Zero-range trimers of two neutrons in a spin singlet and a ¹²Be core

Two neutrons in a spin singlet and a ¹²Be core are at rest in the continuum, with orbital angular momentum L = 0. Units are MeV and fm, with ħ²/2m = 20.74 and 1.74. The n–¹²Be and n–n pairs have zero-range s-wave forces, which act only while the third particle's wave number q is below Λ = 0.8. The scattering length is a₁ = −3, −10, −50, ∞, 50, 15 or 6 for the first, with a₂ = −18.7. Enclose the trimers' energies E = −B.

Bounds and ranges are rounded outwards (lower ends down, upper ends up), with λ and each entry of Schur's maximum rounded up. Percentage excesses come from the printed bounds.

Counting levels. Below the dimer threshold, the number of levels under −B equals the number of eigenvalues above 1 of the Skorniakov–Ter-Martirosian kernel K(q, q′) on 0 < q < Λ (Birman–Schwinger). With k = ħ²/2m, a pair ij and its spectator l have kinetic energy κp² + νq², where κ = kᵢ + kⱼ and ν = kₗ + kᵢkⱼ/κ, and d(q) is the pair's inverse scattering amplitude. Passing a particle k from a pair κ to a pair κ′ contributes w/(π sin φ) times the Legendre function Q₀(z) = artanh(1/z), where sin φ = k/√(κκ′) and w counts the exchanges:
n–¹²Be has κ = 22.48 and ν ≈ 22.35, so d₁(q) = √(0.9940q² + 0.04448B) − 1/a₁;
n–n has κ = 41.48 and ν = 12.11, so d₂(q) = √(0.2919q² + 0.02411B) − 1/a₂;
w = 1 and sin φ ≈ 0.07740 give K₁₁ ≈ 4.112 Q₀[(22.48q² + 22.48q′² + B)/(3.48qq′)]/√(d₁(q) d₁(q′));
w = √2 and sin φ ≈ 0.6792 give K₁₂ ≈ 0.6628 Q₀[(41.48q² + 22.48q′² + B)/(41.48qq′)]/√(d₁(q) d₂(q′)).
K is symmetric, and its other blocks vanish. These decimals are rounded, and everything is calculated from the unrounded κ, ν and sin φ.

Scale invariance. At B = 1/a = 0 and without the cut-off, each block multiplies q^(is − 1/2) by 2w sinh(φs)/[s sin 2φ cosh(πs/2)], with q measured in units of √κ. At s = 0 these form the matrix [1.0040, 2.1182; 2.1182, 0], whose top eigenvalue is at most λ = 2.679. It falls to 1 at s₀ ∈ [1.10437, 1.10438], so when every a is infinite there is an Efimov tower, with energy ratios tending to exp(2π/s₀) ≈ 295.7. Since Q₀ is positive and falls as B grows, Schur's test rules out levels below −B if d(q) ≥ λq√(ν/κ) for all q < Λ. Take a₁ = −50. The worst q is Λ, so B ≤ max of κ(λΛ√(ν/κ) + 1/a)² − νΛ², that is of 86.5 and 42.9.

Sharper tests. A trace of K² or K⁴ below 1 also excludes levels. For two-sided bounds, K is interpolated at n Gauss points on each of about 6 panels (more at shallower depths). Analyticity bounds the error in the Hilbert–Schmidt norm by a δ ∝ 3⁻ⁿ, and no eigenvalue moves by more. For the lowest level:
test | B ≥ | B ≤ | its excess over the best lower bound | time
Schur's test | – | 86.5 | 18311% | <0.01 s
tr K² < 1 | – | 0.969 | 106% | 0.06 s
tr K⁴ < 1 | – | 0.548 | 17% | 0.06 s
n = 7, δ ≈ 0.088 | 0.24 | 0.81 | 72% | 0.1 s
n = 10, δ ≈ 0.0033 | 0.459 | 0.481 | 2.4% | 0.1 s
n = 14, δ ≈ 4.0×10⁻⁵ | 0.46971 | 0.46997 | 0.028% | 0.1 s
n = 19, δ ≈ 1.7×10⁻⁷ | 0.4698384 | 0.4698408 | 0.00051% | 0.2 s
At that level K's largest eigenvalues in size are about 1.000, −0.601, 0.209, −0.133 and 0.046; all but the 1 are slack in the traces. The leading eigenvector is 62% n–¹²Be and 38% n–n. As the depth below threshold shrinks, the three highest eigenvalues rise (uncertified; the trace runs over all, unrounded):
depth | first | second | third | tr K²
50 | 0.0592 | 0.00040 | 4.1×10⁻⁶ | 0.004842
5 | 0.4332 | 0.0309 | 0.00277 | 0.2577
0.5 | 0.9876 | 0.2024 | 0.0440 | 1.389
0.05 | 1.313 | 0.4331 | 0.1425 | 2.615
0.005 | 1.425 | 0.5796 | 0.2393 | 3.263
5×10⁻⁵ | 1.451 | 0.6379 | 0.3030 | 3.512
5×10⁻⁷ | 1.451 | 0.6391 | 0.3052 | 3.520

The spectrum, with n = 19 (14 for the last column) and up to five levels. Depths are measured from the threshold.
a₁ | threshold B | depths of the levels | any other is shallower than
−3 | 0 | none found | 1×10⁻⁸
−10 | 0 | [0.1846, 0.1847] | 1×10⁻⁸
−50 | 0 | [0.4698, 0.4699] | 1×10⁻⁸
∞ | 0 | [0.5591, 0.5592]; [1.696×10⁻⁷, 1.698×10⁻⁷] | 1×10⁻⁸
50 | 0.008992 | [0.6471, 0.6472]; [0.0003852, 0.0003853] | 9×10⁻⁷
15 | 0.09991 | [0.8142, 0.8143] | 1×10⁻⁵
6 | 0.6244 | [1.008, 1.009] | 6×10⁻⁵
At a₁ = −10 and −50 the trimer is Borromean, as no pair binds.